Six pairs in 12 levels of a Dirac cone, with a separable coupling

A grain has 12 twofold levels at ε₁, …, ε₁₂ = 0, 0.5, 1.1, 1.8, 2.6, 3.8, 7.2, 8.4, 9.2, 9.9, 10.5, 11. With b_i† creating a pair in level i and n_i = b_i†b_i = 0 or 1, H = Σ 2ε_i n_i − Σ G_ij b_i†b_j, where G_ij = 3.2·ij/144. Bound the lowest energy E of 12 electrons that are all paired (924 states).

Bounds are rounded outwards (lower ones down, upper ones up). Gaps come from the printed numbers.

The best single filling of six levels gives E ≤ 19.6 − 91/45 ≤ 17.578. Second-order perturbation theory lowers that by 1.6²/12 + 1.47²/11.5 + 1.33²/10.8 + 1.2²/9.8 + … (36 terms) ≈ 2.105, to 15.473, which the bounds below show to be over E. ⟨H⟩ is linear in the positive matrix P_ij = ⟨b_i†b_j⟩ of trace 6, and a single pair's energies are ≥ −1.01, 0.13, 1.28, 2.65, …, so E ≥ 6·(−1.01) = −6.06. Yang's cap of 6·7/12 = 7/2 on P's eigenvalues gives E ≥ (7/2)·(−1.01) + (5/2)·0.13 ≥ −3.21.

Projected BCS gives E ≤ 9.688 and diagonalization gives E ≤ 9.669, a gain of 7.909 on the single filling, and gaps are shares of that. Minimizing ⟨H⟩ under more and more conditions that every state obeys (⪰ 0 marks a Gram matrix) gives lower bounds:
(1) P ⪰ 0, ⟨n_i⟩ ≤ 1 and Σ⟨n_i⟩ = 6 (78 moments, 30 ms): E ≥ −6.030, gap 198%. This optimum has |P(1,2)| = 0.97, above √((1 − ⟨n₁⟩)(1 − ⟨n₂⟩)) = √((1 − 0.97)(1 − 0.97)), which (2) forbids.
(2) Holes, ⟨b_i b_j†⟩ ⪰ 0 (78 moments, 30 ms): E ≥ −1.723, gap 144%.
(3) Positive density matrices for all 66 sets of two levels (144 moments, 0.2 s): E ≥ −1.723, no gain to these digits.
(4) ⟨n_i n_j⟩ ⪰ 0 and Σ_j ⟨n_i n_j⟩ = 6⟨n_i⟩ (144 moments, 0.2 s): E ≥ 9.474, gap 2.5%.
(5) The 24 matrices ⟨m b_i†b_j + (1 − m) b_j b_i†⟩ ⪰ 0, with m = n_k or 1 − n_k and i, j ≠ k (144 moments, 0.2 s): E ≥ 9.474, no gain to these digits.
(6) Both halves of (5) separately, with Σ_(k≠i,j) ⟨n_k b_i†b_j⟩ = 5 P_ij for i ≠ j (804 moments, 0.8 s): E ≥ 9.495, gap 2.2%.
At (5), dropping (2) gives 9.461, (3) gives −0.642 and (4) gives 4.480.

Some of the moments at some of these optima (uncertified), beside the trial states':
optimum | (1) | (2) | (4) | projected BCS | diagonalization
⟨n₁⟩ | 0.97 | 0.73 | 0.99 | 0.99 | 0.99
⟨n₃⟩ | 0.86 | 0.50 | 0.90 | 0.90 | 0.90
⟨n₄⟩ | 0.74 | 0.50 | 0.82 | 0.81 | 0.81
⟨n₅⟩ | 0.64 | 0.50 | 0.72 | 0.70 | 0.70
⟨n₆⟩ | 0.48 | 0.50 | 0.56 | 0.54 | 0.54
⟨n₇⟩ | 0.20 | 0.47 | 0.20 | 0.20 | 0.20
⟨n₈⟩ | 0.20 | 0.43 | 0.17 | 0.18 | 0.18
⟨n₉⟩ | 0.21 | 0.44 | 0.17 | 0.17 | 0.17
⟨n₁₀⟩ | 0.23 | 0.46 | 0.17 | 0.18 | 0.17
⟨n₁₂⟩ | 0.27 | 0.50 | 0.18 | 0.19 | 0.19
P(6,1) | 0.68 | 0.37 | 0.05 | 0.05 | 0.05
P(6,5) | 0.55 | 0.50 | 0.25 | 0.26 | 0.26
P(6,7) | 0.31 | 0.48 | 0.26 | 0.24 | 0.24
P(6,8) | 0.31 | 0.46 | 0.24 | 0.23 | 0.23
P(6,12) | 0.36 | 0.50 | 0.24 | 0.23 | 0.23
P's top eigenvalue | 6.00 | 5.57 | 2.20 | 2.20 | 2.20

In all, E is 9.495 to 9.669, with the lower bound from step (6), whose own certificate isn't printed. Other sectors are bounded by separate runs of step (6) and of the trial states. A single electron added to level 7 blocks it and brings ε = 7.2, for an energy of 18.985 to 19.150, while 6 pairs have 9.495 to 9.669 and 7 have 17.971 to 18.089. The first minus the mean of the other two, an odd–even difference, is 5.106 to 5.417, so an unpaired electron in this level costs energy.